Lower bounds from smaller clusters, for charges (−1, −1, −1, +2, +2) of masses (10, 10, 1.5, 1, 1) in a plane

Five point charges move in a continuous plane, with H = Σ pᵢ²/2mᵢ + Σᵢ<ⱼ qᵢqⱼ/rᵢⱼ and ħ = 1. Particles 1 to 5 have charges −1, −1, −1, +2, +2 and masses 10, 10, 1.5, 1, 1. E is the bottom of the spectrum, at zero total momentum, with identical particles symmetric in space. Labels such as 14 name groups of particles. Bound E by splitting H.

Bounds are rounded outwards (lower ones down, upper ones up). Gaps, and percentages of them, come from the printed numbers.

If H is split into pieces, E is at least the sum of their ground energies. An attraction −g/r with kinetic energy νk²/2, where the momentum k is conjugate to the separation, has the ground energy −2g²/ν. An isolated pair has ν = 1/mᵢ + 1/mⱼ:
attracting pairs | g | ν | energy alone
14, 15, 24, 25 | 2 | 1.1 | −80/11
34, 35 | 2 | 5/3 | −4.8

Drop the repulsions (12, 13, 23, 45) and divide each particle's kinetic energy equally among its attractions. Rounded down, the pairs get ν₁₄ = ν₁₅ = ν₂₄ = ν₂₅ = 0.3833; ν₃₄ = ν₃₅ = 2/3, so E ≥ −2[4 × 4/0.3833 + 2 × 4/(2/3)] ≥ −107.486. Better, particle 1 gives 0.5 to 14 and 0.5 to 15; 2 gives 0.5 to 24 and 0.5 to 25; 3 gives 0.5 to 34 and 0.5 to 35; 4 gives 0.43 to 14, 0.43 to 24 and 0.14 to 34; 5 gives 0.43 to 15, 0.43 to 25 and 0.14 to 35. Then ν₁₄ = ν₁₅ = ν₂₄ = ν₂₅ = 0.48; ν₃₄ = ν₃₅ = 0.4733, and E ≥ −2[4 × 4/0.48 + 2 × 4/0.4733] ≥ −100.472.

At zero total momentum p₁ can be eliminated, and any combination Σcₙpₙ with cⱼ − cᵢ = 1 (and c₁ = 0) is conjugate to the separation of i and j. A semidefinite program picks
k₁₄ = 0.28p₂ + 0.32p₃ + p₄ + 0.19p₅, ν₁₄ = 0.621
k₁₅ = 0.28p₂ + 0.32p₃ + 0.19p₄ + p₅, ν₁₅ = 0.621
k₂₄ = −0.28p₂ + 0.04p₃ + 0.72p₄ − 0.1p₅, ν₂₄ = 0.621
k₂₅ = −0.28p₂ + 0.04p₃ − 0.1p₄ + 0.72p₅, ν₂₅ = 0.621
k₃₄ = −0.62p₃ + 0.38p₄ − 0.08p₅, ν₃₄ = 0.825
k₃₅ = −0.62p₃ − 0.08p₄ + 0.38p₅, ν₃₅ = 0.825
To three decimals, Σνk² is 0.195p₂² + 0.763p₃² + 1.096p₄² + 1.096p₅² + 0.195p₂·p₃ + 0.198p₂·p₄ + 0.198p₂·p₅ + 0.197p₃·p₄ + 0.197p₃·p₅ + 0.193p₄·p₅, and twice the kinetic energy is 0.2p₂² + 0.767p₃² + 1.1p₄² + 1.1p₅² + 0.2p₂·p₃ + 0.2p₂·p₄ + 0.2p₂·p₅ + 0.2p₃·p₄ + 0.2p₃·p₅ + 0.2p₄·p₅. Unrounded, the latter minus the former is positive semidefinite. So E ≥ −2[4 × 4/0.621 + 2 × 4/0.825] ≥ −70.924.

A triple can also keep part of a repulsion. Each takes a positive part of the kinetic form, which fixes its three ν (rounded here, with their shares of the isolated values; the rest of each is spent in triples that lack that pair). Its energy is at least inf (hφ)/φ for its Hamiltonian h and any φ > 0 (Barta). Here log φ is a polynomial of 255 terms in compactified distances, and Bernstein expansions verify the infimum. With optimized shares:
145 (and likewise 245): potential −1.12/r₁₄ − 1.12/r₁₅ + 1.4/r₄₅, with ν₁₄ = 0.3867 (35%), ν₁₅ = 0.3867 (35%), ν₄₅ = 0.2978 (15%). Its pair 14 alone would have −6.488, and the triple is above −6.5969.
345: potential −0.92/r₃₄ − 0.92/r₃₅ + 1.2/r₄₅, with ν₃₄ = 0.5314 (32%), ν₃₅ = 0.5314 (32%), ν₄₅ = 0.0379 (1.9%). Its pair 34 alone would have −3.186, and the triple is above −3.4143.
124 (and likewise 125): potential −0.56/r₁₄ − 0.56/r₂₄ + 0.5/r₁₂, with ν₁₄ = 0.2926 (27%), ν₂₄ = 0.2926 (27%), ν₁₂ = 0.0065 (3.3%). Its pair 14 alone would have −2.144, and the triple is above −3.0548.
134 (and likewise 135, 234, 235): potential −0.32/r₁₄ − 0.54/r₃₄ + 0.5/r₁₃, with ν₁₄ = 0.1407 (13%), ν₃₄ = 0.3135 (19%), ν₁₃ = 0.0488 (6.4%). Its pair 34 alone would have −1.860, and the triple is above −1.8884.
So E ≥ −2 × 6.5969 − 3.4143 − 2 × 3.0548 − 4 × 1.8884 ≥ −30.272.

From above, 300 correlated Gaussians give E ≤ −20.345, in ball arithmetic. Relative to that energy:
pieces | E ≥ | gap | seconds
pairs, equal shares | −107.486 | 428% | –
pairs, tuned shares | −100.472 | 394% | –
pairs, mixed momenta | −70.924 | 249% | 0.03
triples | −30.272 | 49% | 140
Thus −30.272 ≤ E ≤ −20.345, from the row for triples. Triples close 80% of the gap that pairs leave.

The rest is uncertified. The triples' own trial energies add up to −29.906, so up to about 3.7% of their gap comes from bounding them, and the rest from the splitting. With the repulsions dropped, the best triples would give about −66.2. In the Gaussian state the repulsion is 4.77 (12), 6.98 (13, 23) and 12.4 (45), or 48% of the pairs' gap of 50.579. Each triple's mean in that state exceeds its bound. The last column is the loss, relative to |E|, of the best splitting without that triple and its copies.
triple | mean | excess, over all copies | loss without it
145 (×2) | −4.8169 | 3.5600 | 38%
345 | −1.9957 | 1.4186 | 11%
124 (×2) | −2.0972 | 1.9152 | 21%
134 (×4) | −1.1304 | 3.0320 | 31%

The relaxations' optimal ⟨1/r⟩, beside the Gaussian state's:
pairs | coupling | pairs' optimum | triples' optimum | Gaussians
12 | +1 | dropped | 3.6 | 4.77
13, 23 | +1 | dropped | 2.4 | 3.49
14, 15, 24, 25 | −2 | 12.9 | 7.1 | 5.98
34, 35 | −2 | 9.70 | 4.9 | 4.23
45 | +4 | dropped | 2.0 | 3.09